Five particles on a line with contact forces, of masses 1, 1, 1, 1 and 1

In the 1D continuum (ħ = 1), five particles with masses 1, 1, 1, 1 and 1 have
H = p₁²/2 + p₂²/2 + p₃²/2 + p₄²/2 + p₅²/2 − δ(x₁₂) − δ(x₁₃) − 2δ(x₁₄) − 2δ(x₁₅) − δ(x₂₃) − 2δ(x₂₄) − 2δ(x₂₅) − 2δ(x₃₄) − 2δ(x₃₅) − δ(x₄₅).
E is the bottom of the spectrum at zero total momentum, with no exchange symmetry imposed. Here xᵢⱼ = xᵢ − xⱼ.

Final and intermediate bounds are rounded outwards (lower ones down, upper ones up). Percentage gaps come from the printed bounds.

1. Pairs. If the momentum k is conjugate to a separation x, the lowest level of ak² − gδ(x) is −g²/(4a). A sum of such terms is at least the sum of their minima, and repulsions can be dropped. If each particle splits its kinetic energy equally among its pairs, they get a = 1/4, 1/4, 1/4, 1/4, 1/4, 1/4, 1/4, 1/4, 1/4, 1/4, and E ≥ −(4/(1/4) + 6·4/(1/4))/4 = −28.

2. Local energy. The kinks of ψ = exp(−(1/2)(|x₁₂| + |x₁₃| + 2|x₁₄| + 2|x₁₅| + |x₂₃| + 2|x₂₄| + 2|x₂₅| + 2|x₃₄| + 2|x₃₅| + |x₄₅|)) cancel every δ. With the particles in a given order, ψ decays along each gap at a rate that sums the coefficients across it. Let Q = Σ (change of rate at a particle)²/(its mass). With rates in units of 1/2, Hψ/ψ = −(1/8)Q. Up to symmetry, with relative multiplicities marked ×, the orders are
12345 (×2): rates 6, 10, 12, 7; Q = 6² + 4² + 2² + 5² + 7² = 130
12435 (×2): rates 6, 10, 9, 7; Q = 6² + 4² + 1² + 2² + 7² = 106
12453 (×2): rates 6, 10, 9, 6; Q = 6² + 4² + 1² + 3² + 6² = 98
14235 (×2): rates 6, 9, 9, 7; Q = 6² + 3² + 2² + 7² = 98
14253: rates 6, 9, 9, 6; Q = 6² + 3² + 3² + 6² = 90
41235: rates 7, 9, 9, 7; Q = 7² + 2² + 2² + 7² = 106
By Barta's inequality the worst order, 12345, gives E ≥ −(1/8)·130 = −16.25.

3. The same ψ as a trial state. An order's weight is its relative multiplicity (1 unless marked) over the product of its rates:
Σ weights = 2/5040 + 2/3780 + 2/3240 + 2/3402 + 1/2916 + 1/3969 ≤ 0.0027260,
Σ weights·Q = 260/5040 + 212/3780 + 196/3240 + 196/3402 + 90/2916 + 106/3969 ≥ 0.28335,
so E ≤ −(1/8)·0.28335/0.0027260 ≤ −12.99.

Result: −16.25 ≤ E ≤ −12.99. Relative to the trial state's total binding, 12.99, the gaps are 116% (equal shares) and 25.1% (local energy). Orders equivalent to 12345 hold 14.6% of ψ², and those equivalent to 12453, with the largest weight, hold 22.6%.

The same argument bounds each pair of fragments. Their largest Q add up to one of these values, each shown for one split:
2345 and 1: 5² + 3² + 3² + 5² = 68
1235 and 4: 4² + 2² + 6² = 56
345 and 12: 4² + 1² + 3² + 1² + 1² = 28
235 and 14: 3² + 1² + 4² + 2² + 2² = 34
123 and 45: 2² + 2² + 1² + 1² = 10
So the break-up threshold is at least −(1/8)·68 = −8.5, and the cluster is bound by at least 4.49.

Second case. Five particles with masses 1, 1, 1, 1 and 1 have
H = p₁²/2 + p₂²/2 + p₃²/2 + p₄²/2 + p₅²/2 − δ(x₁₂) − δ(x₁₃) − δ(x₁₄) − δ(x₁₅) − δ(x₂₃) − δ(x₂₄) − δ(x₂₅) − δ(x₃₄) − δ(x₃₅) − 6δ(x₄₅).

1. Pairs. If each particle splits its kinetic energy equally among its pairs, they get a = 1/4, 1/4, 1/4, 1/4, 1/4, 1/4, 1/4, 1/4, 1/4, 1/4, and E ≥ −(9/(1/4) + 36/(1/4))/4 = −45.

2. Local energy. The kinks of ψ = exp(−(1/2)(|x₁₂| + |x₁₃| + |x₁₄| + |x₁₅| + |x₂₃| + |x₂₄| + |x₂₅| + |x₃₄| + |x₃₅| + 6|x₄₅|)) cancel every δ. With rates in units of 1/2, Hψ/ψ = −(1/8)Q. Up to symmetry, with relative multiplicities marked ×, the orders are
12345 (×2): rates 4, 6, 6, 9; Q = 4² + 2² + 3² + 9² = 110
12435 (×2): rates 4, 6, 11, 9; Q = 4² + 2² + 5² + 2² + 9² = 130
12453 (×2): rates 4, 6, 11, 4; Q = 4² + 2² + 5² + 7² + 4² = 110
14235 (×2): rates 4, 11, 11, 9; Q = 4² + 7² + 2² + 9² = 150
14253: rates 4, 11, 11, 4; Q = 4² + 7² + 7² + 4² = 130
41235: rates 9, 11, 11, 9; Q = 9² + 2² + 2² + 9² = 170
By Barta's inequality the worst order, 41235, gives E ≥ −(1/8)·170 = −21.25.

3. The same ψ as a trial state.
Σ weights = 2/1296 + 2/2376 + 2/1056 + 2/4356 + 1/1936 + 1/9801 = 35/6534 ≤ 0.0053566,
Σ weights·Q = 220/1296 + 260/2376 + 220/1056 + 300/4356 + 130/1936 + 170/9801 ≥ 0.64087,
so E ≤ −(1/8)·0.64087/0.0053566 ≤ −14.95.

Result: −21.25 ≤ E ≤ −14.95. Relative to the trial state's total binding, 14.95, the gaps are 201% (equal shares) and 42.1% (local energy). Orders equivalent to 41235 hold 1.9% of ψ², and those equivalent to 12453, with the largest weight, hold 35.4%.

The same argument bounds each pair of fragments. Their largest Q add up to one of these values, each shown for one split:
2345 and 1: 8² + 1² + 1² + 8² = 130
1235 and 4: 3² + 1² + 1² + 3² = 20
345 and 12: 7² + 7² + 1² + 1² = 100
235 and 14: 2² + 2² + 1² + 1² = 10
123 and 45: 2² + 2² + 6² + 6² = 80
So the break-up threshold is at least −(1/8)·130 = −16.25, which is too low for −14.95 to prove binding.

Third case. Five particles with masses 1, 1, 1, 1 and 1 have
H = p₁²/2 + p₂²/2 + p₃²/2 + p₄²/2 + p₅²/2 − 4δ(x₁₂) − 4δ(x₁₃) − 2δ(x₁₄) + δ(x₁₅) − 4δ(x₂₃) − 2δ(x₂₄) + δ(x₂₅) − 2δ(x₃₄) + δ(x₃₅) − 6δ(x₄₅).

1. Pairs. If each particle splits its kinetic energy equally among its attractive pairs, they get a = 1/3, 1/3, 7/24, 1/3, 7/24, 7/24, 5/8, and E ≥ −(3·16/(1/3) + 3·4/(7/24) + 36/(5/8))/4 = −2124/35 ≥ −60.69.

2. Local energy. The kinks of ψ = exp(−(1/2)(4|x₁₂| + 4|x₁₃| + 2|x₁₄| − |x₁₅| + 4|x₂₃| + 2|x₂₄| − |x₂₅| + 2|x₃₄| − |x₃₅| + 6|x₄₅|)) cancel every δ. With rates in units of 1/2, Hψ/ψ = −(1/8)Q. Up to symmetry the orders are
12345: rates 9, 10, 3, 3; Q = 9² + 1² + 7² + 3² = 140
12354: rates 9, 10, 3, 12; Q = 9² + 1² + 7² + 9² + 12² = 356
12435: rates 9, 10, 14, 3; Q = 9² + 1² + 4² + 11² + 3² = 228
12453: rates 9, 10, 14, 9; Q = 9² + 1² + 4² + 5² + 9² = 204
12534: rates 9, 10, 17, 12; Q = 9² + 1² + 7² + 5² + 12² = 300
12543: rates 9, 10, 17, 9; Q = 9² + 1² + 7² + 8² + 9² = 276
14235: rates 9, 17, 14, 3; Q = 9² + 8² + 3² + 11² + 3² = 284
14253: rates 9, 17, 14, 9; Q = 9² + 8² + 3² + 5² + 9² = 260
15234: rates 9, 14, 17, 12; Q = 9² + 5² + 3² + 5² + 12² = 284
41235: rates 12, 17, 14, 3; Q = 12² + 5² + 3² + 11² + 3² = 308
By Barta's inequality the worst order, 12354, gives E ≥ −(1/8)·356 = −44.5.

3. The same ψ as a trial state.
Σ weights = 1/810 + 1/3240 + 1/3780 + 1/11340 + 1/18360 + 1/13770 + 1/6426 + 1/19278 + 1/25704 + 1/8568 = 23/9639 ≤ 0.0023862,
Σ weights·Q = 140/810 + 356/3240 + 228/3780 + 204/11340 + 300/18360 + 276/13770 + 284/6426 + 260/19278 + 284/25704 + 308/8568 ≥ 0.50208,
so E ≤ −(1/8)·0.50208/0.0023862 ≤ −26.30.

Result: −44.5 ≤ E ≤ −26.30. Relative to the trial state's total binding, 26.30, the gaps are 131% (equal shares) and 69.2% (local energy). Orders equivalent to 12354 hold 12.9% of ψ², and those equivalent to 12345, with the largest weight, hold 51.7%.

The same argument bounds each pair of fragments. Their largest Q (0 for one without attraction) add up to one of these values, each shown for one split:
2345 and 1: 5² + 3² + 8² + 10² = 198
1235 and 4: 7² + 1² + 9² + 3² = 140
1234 and 5: 10² + 2² + 2² + 10² = 208
345 and 12: 1² + 7² + 8² + 4² + 4² = 146
235 and 14: 3² + 5² + 2² + 2² + 2² = 46
234 and 15: 6² + 6² = 72
123 and 45: 8² + 8² + 6² + 6² = 200
So the break-up threshold is at least −(1/8)·208 = −26, and the cluster is bound by at least 0.3.